A ladder of bounds on the lowest ¹Σ⁺, ³Σ⁺ and ³Π levels of Li₃He⁹⁺ (line, R = 1 bohr)

Two electrons move in the continuum around fixed nuclei: Li(1), Li(2), He and Li(3) lie on a line in that order, with spacing R, where R = 1. In atomic units Ĥ = h₁ + h₂ + 1/r₁₂, with h = −∇²/2 − 3/r_Li(1) − 3/r_Li(2) − 2/r_He − 3/r_Li(3). Energies omit the nuclear repulsion, 2·6/1 + 9/1 + 6/2 + 9/2 + 9/3 = 31.5. The point group is C∞v, of whose rotations about the z axis only multiples of 45° are used to sort the states. In each of the sectors ¹Σ⁺ (totally symmetric), ³Σ⁺ and ³Π (transforming like x), the levels are E₀ ≤ E₁ ≤ …, with each multiplet counted once. Enclose E₀.

Bounds are rounded outwards (lower ones and ρ down, upper ones up). Percentage gaps come from the printed numbers.

The simplest bound unites the centres. With the hydrogen-like g_A = −∇²/2 − 11/r_A, h = (3/11)g_Li(1) + (3/11)g_Li(2) + (2/11)g_He + (3/11)g_Li(3), so dropping the repulsion and filling each g's shells gives at least −121 for singlets (1s²) and −75.625 for triplets (1s 2s). The states of h below −2.97 are counted by the eigenvalues above 1 of its Birman–Schwinger kernel. Expanding that in 2024 Sturmians, with a bound on the rest, shows that eigenvalue number 25 is at most 0.979, so there are only 24: 10×σ + 5×π + 2×δ. Gaussian orbitals |i⟩ approximate those, and π + 2×σ more allow for correlation. Bounds on their residuals prove h ≥ Σ eᵢ|i⟩⟨i| − 2.97(1 − P), where P projects on all 28. These are the main ones used below, with their radius about the centre of charge, their mean inverse distance from each kind of centre (which shows where they sit) and their e:

orbital | √⟨r²⟩ | ⟨1/r_Li(1)⟩ | ⟨1/r_Li(2)⟩ | ⟨1/r_He⟩ | ⟨1/r_Li(3)⟩ | e
1σ | 0.831 | 1.26 | 2.73 | 1.04 | 0.51 | −11.221
2σ | 1.30 | 0.96 | 0.80 | 1.52 | 1.75 | −9.608
3σ | 1.43 | 2.05 | 1.22 | 0.78 | 1.18 | −8.932
4σ | 1.24 | 0.81 | 1.21 | 1.77 | 1.53 | −7.443
1π | 1.2 | 0.74 | 1.09 | 0.89 | 0.55 | −6.231
2π | 1.5 | 0.67 | 0.74 | 0.84 | 0.75 | −5.195
3π | 1.9 | 0.69 | 0.69 | 0.67 | 0.66 | −4.144

¹Σ⁺ has 12·13/2 (σ⊗σ) + 6·7/2 (π⊗π) + 2·3/2 (δ⊗δ) = 102 configurations. ³Σ⁺ has 12·11/2 (σ⊗σ) + 6·5/2 (π⊗π) + 2·1/2 (δ⊗δ) = 82 configurations. ³Π has 12·6 (σ⊗π) + 6·2 (π⊗δ) = 84 configurations. Without repulsion a configuration has its bare energy, the sum of its e. A state with an electron outside P is only known to lie above −11.221 − 2.97 = −14.191, a ceiling on every bound from these orbitals. Bazley's projection restores part of the repulsion: by Cauchy–Schwarz, 1/r₁₂ is at least the operator that is (Q r₁₂ Q)⁻¹ on a set Q of configurations and 0 elsewhere, so that replacement lowers every level.

Alone in Q, a configuration is lifted by 1/⟨r₁₂⟩, which is less than its true ⟨1/r₁₂⟩, while the others stay at their bare energies. The lowest few are:

sector | configuration | bare | ⟨r₁₂⟩ | bare + 1/⟨r₁₂⟩ | ⟨1/r₁₂⟩
¹Σ⁺ | (1σ)² | −11.221 − 11.221 = −22.442 | 0.8162 | −21.22 | 1.69
¹Σ⁺ | 1σ 2σ | −11.221 − 9.608 = −20.829 | 1.464 | −20.15 | 0.936
¹Σ⁺ | 1σ 3σ | −11.221 − 8.932 = −20.153 | 1.263 | −19.36 | 1.29
¹Σ⁺ | (2σ)² | −9.608 − 9.608 = −19.216 | 1.402 | −18.50 | 1.17
³Σ⁺ | 1σ 2σ | −11.221 − 9.608 = −20.829 | 1.713 | −20.25 | 0.683
³Σ⁺ | 1σ 3σ | −11.221 − 8.932 = −20.153 | 1.454 | −19.47 | 0.814
³Σ⁺ | 1σ 4σ | −11.221 − 7.443 = −18.664 | 1.510 | −18.00 | 0.809
³Σ⁺ | 2σ 3σ | −9.608 − 8.932 = −18.540 | 2.336 | −18.11 | 0.521
³Π | 1σ 1π | −11.221 − 6.231 = −17.452 | 1.322 | −16.70 | 0.894
³Π | 1σ 2π | −11.221 − 5.195 = −16.416 | 1.697 | −15.83 | 0.700
³Π | 2σ 1π | −9.608 − 6.231 = −15.839 | 1.726 | −15.26 | 0.680
³Π | 1σ 3π | −11.221 − 4.144 = −15.365 | 1.882 | −14.83 | 0.657

With Q made of all configurations of the lowest orbitals (51 s in all), each sector's first two levels are bounded as follows:

orbitals | size of Q in ¹Σ⁺ | E₀ ≥ | E₁ ≥ | size of Q in ³Σ⁺ | E₀ ≥ | E₁ ≥ | size of Q in ³Π | E₀ ≥ | E₁ ≥
1 | 1 | −21.217 | −20.829 | 0 | −20.829 | −20.153 | 0 | −17.452 | −16.416
2 | 3 | −21.201 | −20.153 | 1 | −20.246 | −20.153 | 0 | −17.452 | −16.416
3 | 6 | −21.154 | −20.112 | 3 | −20.222 | −19.426 | 0 | −17.452 | −16.416
4 | 10 | −21.122 | −20.076 | 6 | −20.205 | −19.399 | 0 | −17.452 | −16.416
8 | 13 | −21.111 | −20.073 | 7 | −20.204 | −19.398 | 8 | −16.678 | −15.807
11 | 31 | −21.088 | −20.065 | 22 | −20.199 | −19.379 | 14 | −16.669 | −15.804
18 | 47 | −21.076 | −20.063 | 34 | −20.199 | −19.376 | 36 | −16.644 | −15.790
24 | 73 | −21.072 | −20.061 | 56 | −20.198 | −19.374 | 60 | −16.641 | −15.772
26 | 79 | −21.070 | −20.059 | 61 | −20.198 | −19.374 | 72 | −16.640 | −15.764
28 | 102 | −21.042 | −20.055 | 82 | −20.196 | −19.366 | 84 | −16.638 | −15.764

For a normalized ψ of K symmetrized correlated Gaussians, λ = ⟨Ĥ⟩ is an upper bound and r = (Ĥ − λ)ψ is the residual. If λ < ρ ≤ E₁, then (Ĥ − E₀)(Ĥ − ρ) ≥ 0, which gives Temple's E₀ ≥ λ − ‖r‖²/(ρ − λ). Even with half its kinetic energy, h is certified to stay above −18.2. So with T the electrons' kinetic energy and any s > 0, Ĥ + c ≥ (T + s)/2 for c = 36.4 + s/2. Dividing the product by Ĥ + c discounts the residual's short wavelengths, and gives the weighted bound E₀ ≥ λ − μ(ρ + c)/(ρ − λ) for a certified μ ≥ 2⟨r|(T + s)⁻¹|r⟩. Both norms are rounded up far enough to cover the rounding of λ.

¹Σ⁺ has ρ = −20.055, s = 5 and c = 38.9:

K | λ | ‖r‖² | μ | Temple's bound | weighted bound | seconds
4 | −20.491 | 37.1 | 0.631 | −105.6 | −47.765 | 0.2
8 | −20.734 | 29.8 | 0.264 | −64.7 | −28.062 | 0.4
16 | −20.845 | 21.9 | 0.134 | −48.6 | −24.042 | 0.8
32 | −20.904 | 14.4 | 0.0418 | −37.9 | −21.832 | 1.9
64 | −20.919 | 8.16 | 0.00885 | −30.37 | −21.113 | 4.2
128 | −20.9229 | 3.63 | 0.00102 | −25.11 | −20.9451 | 15
256 | −20.92334 | 1.28 | 9.04×10⁻⁵ | −22.40 | −20.92531 | 54

In the last row ρ − λ = 0.86834, so the weighted bound subtracts 9.04×10⁻⁵·18.845/0.86834 ≤ 0.00197.

³Σ⁺ has ρ = −19.366, s = 5 and c = 38.9:

K | λ | ‖r‖² | μ | Temple's bound | weighted bound | seconds
4 | −19.571 | 43.0 | 0.734 | −229.4 | −89.513 | 0.2
8 | −19.888 | 35.6 | 0.421 | −88.1 | −35.643 | 0.5
16 | −20.072 | 25.9 | 0.180 | −56.8 | −25.053 | 1.0
32 | −20.153 | 16.7 | 0.0512 | −41.4 | −21.424 | 2.1
64 | −20.172 | 8.07 | 0.00861 | −30.2 | −20.381 | 5.4
128 | −20.1756 | 3.59 | 0.000947 | −24.61 | −20.1985 | 16
256 | −20.17598 | 1.28 | 8.03×10⁻⁵ | −21.76 | −20.17792 | 59

In the last row ρ − λ = 0.80998, so the weighted bound subtracts 8.03×10⁻⁵·19.534/0.80998 ≤ 0.00194.

³Π has ρ = −15.764, s = 10 and c = 41.4 (its Gaussians also reach ³Φ, which Bazley's bound puts above −14.191):

K | λ | ‖r‖² | μ | Temple's bound | weighted bound | seconds
4 | −16.290 | 21.5 | 0.343 | −57.2 | −33.008 | 0.3
8 | −16.474 | 14.5 | 0.134 | −36.9 | −21.313 | 0.9
16 | −16.555 | 11.9 | 0.0633 | −31.6 | −18.607 | 1.7
32 | −16.584 | 6.83 | 0.0183 | −24.92 | −17.157 | 4.0
64 | −16.592 | 3.89 | 0.00428 | −21.30 | −16.725 | 9.6
128 | −16.5938 | 1.93 | 0.000783 | −18.92 | −16.6180 | 29
256 | −16.59417 | 0.692 | 0.000171 | −17.428 | −16.59946 | 89

In the last row ρ − λ = 0.83017, so the weighted bound subtracts 0.000171·25.636/0.83017 ≤ 0.00529.

Here are the lower bounds together. In brackets is each one's gap to the best upper bound, relative to the ionization energy (the ion's ground energy, from a separate trial function, less this level's upper bound: −11.214 + 20.923 = 9.709 for ¹Σ⁺, −11.214 + 20.175 = 8.961 for ³Σ⁺, −11.214 + 16.594 = 5.380 for ³Π).

method | ¹Σ⁺ | ³Σ⁺ | ³Π
united centres | −121 (1031%) | −75.625 (619%) | −75.625 (1097%)
bare | −22.442 (16%) | −20.829 (7.3%) | −17.452 (16%)
Bazley, one configuration | −21.217 (3.0%) | −20.246 (0.78%) | −16.696 (1.9%)
Bazley, 28 orbitals | −21.042 (1.2%) | −20.196 (0.22%) | −16.638 (0.81%)
Temple | −22.40 (15%) | −21.76 (18%) | −17.428 (15%)
weighted | −20.92531 (0.020%) | −20.17792 (0.022%) | −16.59946 (0.098%)
E₀ ∈ | [−20.92531, −20.92334] | [−20.17792, −20.17598] | [−16.59946, −16.59417]

³Σ⁺ − ¹Σ⁺ is in [0.74542, 0.74933], and the first row whose bound on ³Σ⁺ proves that order is "bare". ³Π − ¹Σ⁺ is in [4.32388, 4.33114], and the first row whose bound on ³Π proves that order is "bare". Adding 31.5 for the centres puts ¹Σ⁺ above 10.574, at least 19.574 above separated ground-state Li²⁺ + Li²⁺ + Li³⁺ + He²⁺ (−9/2 − 9/2 = −9). Adding 31.5 for the centres puts ³Σ⁺ above 11.322, at least 20.322 above separated ground-state Li²⁺ + Li²⁺ + Li³⁺ + He²⁺. The lowest triplet is ³Σ⁺, as the same methods give ³Π ≥ −16.59946, ³Δ ≥ −14.756 and at least −14.191 in every other sector. The last trial functions have these means, which are not bounds (Σ runs over the electrons, and equivalent centres are averaged):

state | kinetic energy | r₁₂ | 1/r₁₂ | Σ1/r_Li(1) | Σ1/r_Li(2) | Σ1/r_He | Σ1/r_Li(3)
¹Σ⁺ | 7.617 | 1.05 | 1.310 | 2.617 | 4.682 | 2.205 | 1.181
³Σ⁺ | 8.272 | 1.89 | 0.604 | 2.054 | 3.351 | 2.469 | 2.633
³Π | 6.575 | 1.47 | 0.804 | 1.989 | 3.610 | 1.925 | 1.109